Quenched free energy of a disordered directed polymer on three lanes

A directed path runs along three lanes, and at each step stays, with weight x, or moves to an adjacent lane. It then gains the weight u, v or w of the lane it is in. Steps are independently of type A with (x, v) = (4, 4), B with (x, v) = (6, 2) or C with (x, v) = (2, 6), with probabilities 1/2, 1/4 and 1/4, and u = 1 and w = 1 throughout. Bound γ = lim ⟨ln Z⟩/N = −βf per step.

Bounds are rounded outwards (lower ones down, upper ones up), and the gaps between them come from the printed numbers.

The state is the lane. From the old state (row) to the new (column), the transfer matrices are A = [4 4 0; 1 16 1; 0 4 4], B = [6 2 0; 1 12 1; 0 2 6] and C = [2 6 0; 1 12 1; 0 6 2].

By Jensen, averaging Z itself bounds γ from above: (1/2)A + (1/4)B + (1/4)C = [4 4 0; 1 14 1; 0 4 4] has the characteristic polynomial λ³ − 22λ² + 120λ − 192 and top eigenvalue 9 + √33 ≈ 14.7446, so γ ≤ 2.6909. Multiplying each type's matrix by some c > 0 only adds ⟨ln c⟩ to γ, but can improve this annealed bound (Morita). Annealing shifts the types' frequencies to 0.563, 0.215 and 0.222, and c = (7, 9, 9) counters that. It gives [32 32 0; 8 110 8; 0 32 32], with eigenvalue 71 + √2033 ≈ 116.0888, and subtracting (1/2) ln 7 + (1/4) ln 9 + (1/4) ln 9 leaves γ ≤ 2.6828. Such weights on runs of 2 and 3 steps give 2.6827103 and 2.6827101. From below, ln Z is convex in the entries' logarithms, so each entry may be replaced by its geometric mean: [3.722419 3.722419 0; 1 13.85641 1; 0 3.722419 3.722419] has eigenvalue 14.54435, and γ ≥ 2.6772.

End the product of matrices with the column e = (1, 3, 1), which doesn't change γ. A step M after the k steps W multiplies Z by a weighted mean of the ratios of WMe's components to We's, whatever came earlier. So the mean logarithms of the least and greatest ratio bound γ.
k = 0: Ae = (16, 50, 16): 16 to 50/3; Be = (12, 38, 12): 12 to 38/3; Ce = (20, 38, 20): 38/3 to 20. So (1/2) ln 16 + (1/4) ln 12 + (1/4) ln(38/3) ≤ γ ≤ (1/2) ln(50/3) + (1/4) ln(38/3) + (1/4) ln 20, or 2.642 ≤ γ ≤ 2.791.
k = 1: AAe = (264, 832, 264): 33/2 to 416/25; ABe = (200, 632, 200): 25/2 to 316/25; ACe = (232, 648, 232): 324/25 to 29/2; BAe = (196, 632, 196): 49/3 to 316/19; BBe = (148, 480, 148): 37/3 to 240/19; BCe = (196, 496, 196): 248/19 to 49/3; CAe = (332, 632, 332): 83/5 to 316/19; CBe = (252, 480, 252): 63/5 to 240/19; CCe = (268, 496, 268): 248/19 to 67/5. So 2.673 ≤ γ ≤ 2.711.
k = 2: AAAe = (4384, 13840, 4384): 548/33 to 865/52; AABe = (3328, 10512, 3328): 416/33 to 657/52; AACe = (3520, 10832, 3520): 677/52 to 40/3; ABAe = (3312, 10504, 3312): 414/25 to 1313/79; ABBe = (2512, 7976, 2512): 314/25 to 997/79; ABCe = (2768, 8328, 2768): 1041/79 to 346/25; ACAe = (3856, 10776, 3856): 482/29 to 449/27; ACBe = (2928, 8184, 2928): 366/29 to 341/27; ACCe = (3056, 8472, 3056): 353/27 to 382/29; BAAe = (3248, 10512, 3248): 116/7 to 1314/79; BABe = (2464, 7984, 2464): 88/7 to 998/79; BACe = (2688, 8240, 2688): 1030/79 to 96/7; BBAe = (2440, 7976, 2440): 610/37 to 997/60; BBBe = (1848, 6056, 1848): 462/37 to 757/60; BBCe = (2168, 6344, 2168): 793/60 to 542/37; BCAe = (3256, 8248, 3256): 814/49 to 1031/62; BCBe = (2472, 6264, 2472): 618/49 to 783/62; BCCe = (2600, 6488, 2600): 811/62 to 650/49; CAAe = (5520, 10512, 5520): 1380/83 to 1314/79; CABe = (4192, 7984, 4192): 1048/83 to 998/79; CACe = (4352, 8240, 4352): 1030/79 to 1088/83; CBAe = (4184, 7976, 4184): 1046/63 to 997/60; CBBe = (3176, 6056, 3176): 794/63 to 757/60; CBCe = (3368, 6344, 3368): 793/60 to 842/63; CCAe = (4456, 8248, 4456): 1114/67 to 1031/62; CCBe = (3384, 6264, 3384): 846/67 to 783/62; CCCe = (3512, 6488, 3512): 811/62 to 878/67. So 2.6806 ≤ γ ≤ 2.6895.

Gaps are relative to the plain annealed bound's excess over the last row's midpoint, 0.0082.
k | sequences | γ ≥ | γ ≤ | gap | time
2 | 27 | 2.6806 | 2.6895 | 109% | <0.01 s
3 | 81 | 2.6822 | 2.6843 | 26% | <0.01 s
4 | 243 | 2.68260 | 2.68306 | 5.6% | <0.01 s
5 | 729 | 2.68268 | 2.68279 | 1.3% | <0.01 s
6 | 2,187 | 2.682704 | 2.682728 | 0.29% | 0.01 s
7 | 6,561 | 2.6827088 | 2.6827140 | 0.063% | 0.05 s
8 | 19,683 | 2.6827097 | 2.6827109 | 0.015% | 0.1 s
10 | 177,147 | 2.682709977 | 2.682710037 | 0.00073% | 1 s

The periodic chain ABCA = [1312 14528 1120; 3576 43776 3576; 1120 14528 1312] grows at 2.6849 per step, above γ. Long pure stretches, with eigenvalues 10 + 2√11, 9 + √13 and 7 + √37, give 2.6821, below γ.